How low can the energy of TaF₅ go?

118 nonrelativistic electrons move in the continuum among 6 fixed point nuclei: one of charge 73 and five of charge 9. All Coulomb terms are included. E is the infimum of the ground-state energy, in hartrees, over all positions of the nuclei at which balls around them don't overlap, of radius 1.4 bohr for Ta and 1 bohr for F. Bound it by hand.

Final and intermediate bounds are rounded outwards (lower ones down, upper ones up) unless marked ≈, with the constant K rounded down. Gaps come from the printed bounds.

1. The united atom. Drop every repulsion, and give a nucleus of charge Z the share Z/118 of the kinetic energy. The Hamiltonian becomes an average of bare atoms of charge 118, whose shells fill as 2, 8, 18, 32, 50, 8:
E ≥ −6962·(2 + 8/4 + 18/9 + 32/16 + 50/25 + 8/36) = −640504/9 ≥ −71170.

2. The nearest nucleus. The potential is linear in each nuclear charge, so at worst each is 0 or 73. By Baxter's inequality the whole potential energy is at least −Σ 147/dᵢ, where dᵢ is electron i's distance from the nearest nucleus. The kinetic energy at density ρ is at least K∫ρ^(5/3) (Lieb–Thirring), with K = 2.23 (Frank, Hundertmark, Jex and Nam), and Kρ^(5/3) − Wρ ≥ −cW₊^(5/2) with c = 0.4(0.6/K)^(3/2). Here c ≤ 0.0559. For W = 147/d − 147/0.1, ∫W₊^(5/2) ≤ 6·(5π²/4)·147^(5/2)·√0.1 ≤ 6133000, so
E ≥ −0.0559·6133000 − 118·147/0.1 ≥ −516300.

3. Neutral balls. By Lieb and Oxford, Σ 1/rᵢⱼ averages at least the Hartree energy D less 1.68∫ρ^(4/3). Since 1.68ρ^(4/3) ≤ 0.09ρ^(5/3) + 0.84²ρ/0.09, that costs 0.84²·118/0.09 ≤ 925.2 and leaves K = 2.14, with c ≤ 0.0594. Replace D by its tangent at a set of spherical clouds, each of which screens one nucleus to W = Z(1 − r/R)²/r within a radius R that fits in its ball. By Newton's theorem the clouds' mutual energy cancels the nuclear repulsion. Each cloud's own energy is 2Z²/(3R), and ∫W^(5/2) = (2048π/693)Z^(5/2)√R.
Ta, with R = 0.43: 2·73²/(3·0.43) + 0.0594·(2048π/693)·73^(5/2)·√0.43 ≤ 24730
F, with R = 0.87: 2·9²/(3·0.87) + 0.0594·(2048π/693)·9^(5/2)·√0.87 ≤ 187.1
So E ≥ −24730 − 5·187.1 − 925.2 ≥ −26600.

4. Separate atoms as the trial state. For this bound, take the fillings 1s² 2p⁶ 2s² 3d¹⁰ 3s² 3p⁶ 4f¹⁴ 4s² 4p⁶ 4d¹⁰ 5g¹³ and 1s² 2p⁶ 2s¹, which needn't be the atom's own. Average over determinants and drop exchange. By Newton's theorem each pair repels by at most ⟨1/r⟩ of its later member, so each subshell sees a point charge Z* and can be hydrogenic. Within a nodeless one there is a further factor 1 − C(4n, 2n)/16ⁿ, at most 5/8 for 1s, 0.73 for 2p, 0.78 for 3d, 0.81 for 4f and 0.83 for 5g. Some combination of hydrogenic 3d and 4d is orthogonal to the 3d already chosen, and serves as 4d with energy at most −Z*²/32; likewise for 2s, 3s, 3p, 4s and 4p.
Ta 1s²: Z* = 73 − 5/16 = 72.6875, energy −2·72.6875²/2 ≤ −5283
Ta 2p⁶: Z* = 73 − 2 − 2.5·0.73 = 69.175, energy −6·69.175²/8 ≤ −3588
Ta 2s²: Z* = 73 − 8 − 0.5 = 64.5, energy −2·64.5²/8 ≤ −1040
Ta 3d¹⁰: Z* = 73 − 10 − 4.5·0.78 = 59.49, energy −10·59.49²/18 ≤ −1966
Ta 3s²: Z* = 73 − 20 − 0.5 = 52.5, energy −2·52.5²/18 ≤ −306
Ta 3p⁶: Z* = 73 − 22 − 2.5 = 48.5, energy −6·48.5²/18 ≤ −784
Ta 4f¹⁴: Z* = 73 − 28 − 6.5·0.81 = 39.735, energy −14·39.735²/32 ≤ −690
Ta 4s²: Z* = 73 − 42 − 0.5 = 30.5, energy −2·30.5²/32 ≤ −58
Ta 4p⁶: Z* = 73 − 44 − 2.5 = 26.5, energy −6·26.5²/32 ≤ −131
Ta 4d¹⁰: Z* = 73 − 50 − 4.5 = 18.5, energy −10·18.5²/32 ≤ −106
Ta 5g¹³: Z* = 73 − 60 − 6·0.83 = 8.02, energy −13·8.02²/50 ≤ −16
F 1s²: Z* = 9 − 5/16 = 8.6875, energy −2·8.6875²/2 ≤ −75.47
F 2p⁶: Z* = 9 − 2 − 2.5·0.73 = 5.175, energy −6·5.175²/8 ≤ −20.08
F 2s¹: Z* = 9 − 8 = 1, energy −1²/8 ≤ −0.12
Adding the atoms, E ≤ −13968 − 5·95.67 ≤ −14440.

Result: −26600 ≤ E ≤ −14440. Relative to the trial state's total binding, 14440, the gaps are 393% (united atom), 3475% (Baxter and Lieb–Thirring) and 84.2% (neutral balls). Step 1 isn't extensive: for 5 copies of TaF₅ the united atom gives −174050·(2 + 8/4 + 18/9 + 32/16 + 50/25 + 72/36 + 98/49 + 128/64 + 162/81 + 20/100) ≈ −3168000, below step 2's −2581500.